Torsional levels of 4-acetylpyridine

Let φ be the O–C–C–C dihedral angle of 4-acetylpyridine (SMILES CC(=O)c1ccncc1). In cm⁻¹, on 2π-periodic functions,

H = −F d²/dφ² + V, F = 0.543, V = 771 − 825 cos 2φ + 54 cos 4φ.

V was fitted to MP2/def2-TZVP energies along a relaxed scan (rms error 5 cm⁻¹), and F to the inverse reduced moment of inertia; the rounded numbers define H. Let E₀ < E₁ < … be the levels whose states are even in φ and have period π. Bound the ground level E₀ and the spacings above it, and find what they prove about the shape of 4-acetylpyridine. All claims are about this model, not about experiment.

Bounds, including derived ones, the tabulated min U and any figure marked "at least" or "at most", are rounded outwards (lower ones down, upper ones up). Percentages come from the printed numbers.

Between 0° and 90°, V peaks at 90° (1650.0). The well at 0° has V = 0.00000 and V″ = 2436.0000, so its harmonic quantum is √(2·0.543·2436.0000) = 51.43439 and its harmonic ground level 25.71720.

For any S(φ), Barta's inequality with exp S gives E₀ ≥ min U, where U = V − 0.543(S″ + S′²). A cosine series S makes U a polynomial in cos 2φ, whose minimum is checked by Sturm's theorem.

S = 11.76 cos 2φ gives U ≈ 620.809 − 799.457 cos 2φ + 204.191 cos 4φ, with the minimum 25.359 at 6°.

S = 15.84464 cos 2φ − 1.0014 cos 4φ gives a U with the minima 25.71439 at 0° and 25.71429 at 10°.

S = 17.538766 cos 2φ − 1.681935 cos 4φ + 0.114597 cos 6φ gives a U with the minima 25.721601 at 4° and 25.721616 at 14°.

cosines in S | best min U found | distance to the upper bound 25.721864, relative to the zero-point energy 25.7 | time
1 | 25.35 | 1.4% | 80 ms
2 | 25.7142 | 0.030% | 100 ms
3 | 25.72160 | 0.0010% | 200 ms

Excited levels need another argument. Keep cos mφ for even m ≤ M. Within the omitted waves H ≥ 0.543m², and only the first 2 of them couple back, so a finite matrix bounds every level from below. That floor passes E₁ only from m ≈ √(128.6/0.543) = 15.4. The upper ends are Ritz values, and the results after this table use M = 40.

M | E₀ | E₁ | time
8 | [−160, 38] | [50, 293] | 5 ms
16 | [−45, 26] | [26, 138] | 6 ms
24 | [25.72116, 25.72203] | [126.9, 128.7] | 8 ms
32 | [25.721863, 25.721864] | [128.600025, 128.600053] | 10 ms
40 | [25.721863, 25.721864] | [128.600043, 128.600044] | 10 ms

In this table Barta's bound with 3 cosines is passed at M = 32. The lowest harmonic level, 25.71720, is too low by at least 0.0046.

With E₁ in [128.600043, 128.600044], the spacing E₁ − E₀ is 102.87 to 102.88. The same truncation works in the other sectors, where the bounds are subtracted before rounding. Among sin mφ with even m, the lowest level is 51.445 to 51.446 above E₀. Among cos mφ with odd m, the lowest level is at most 7×10⁻¹⁰ above E₀. Among sin mφ with odd m, the lowest level is 51.445 to 51.446 above E₀. E₀ is about 1624.3 below the lowest peak, at 90°.

Gaps and ratios use the printed bounds unless stated. Intermediate decimals and uncertified values are each rounded from full precision, but the harmonic levels use the printed ones.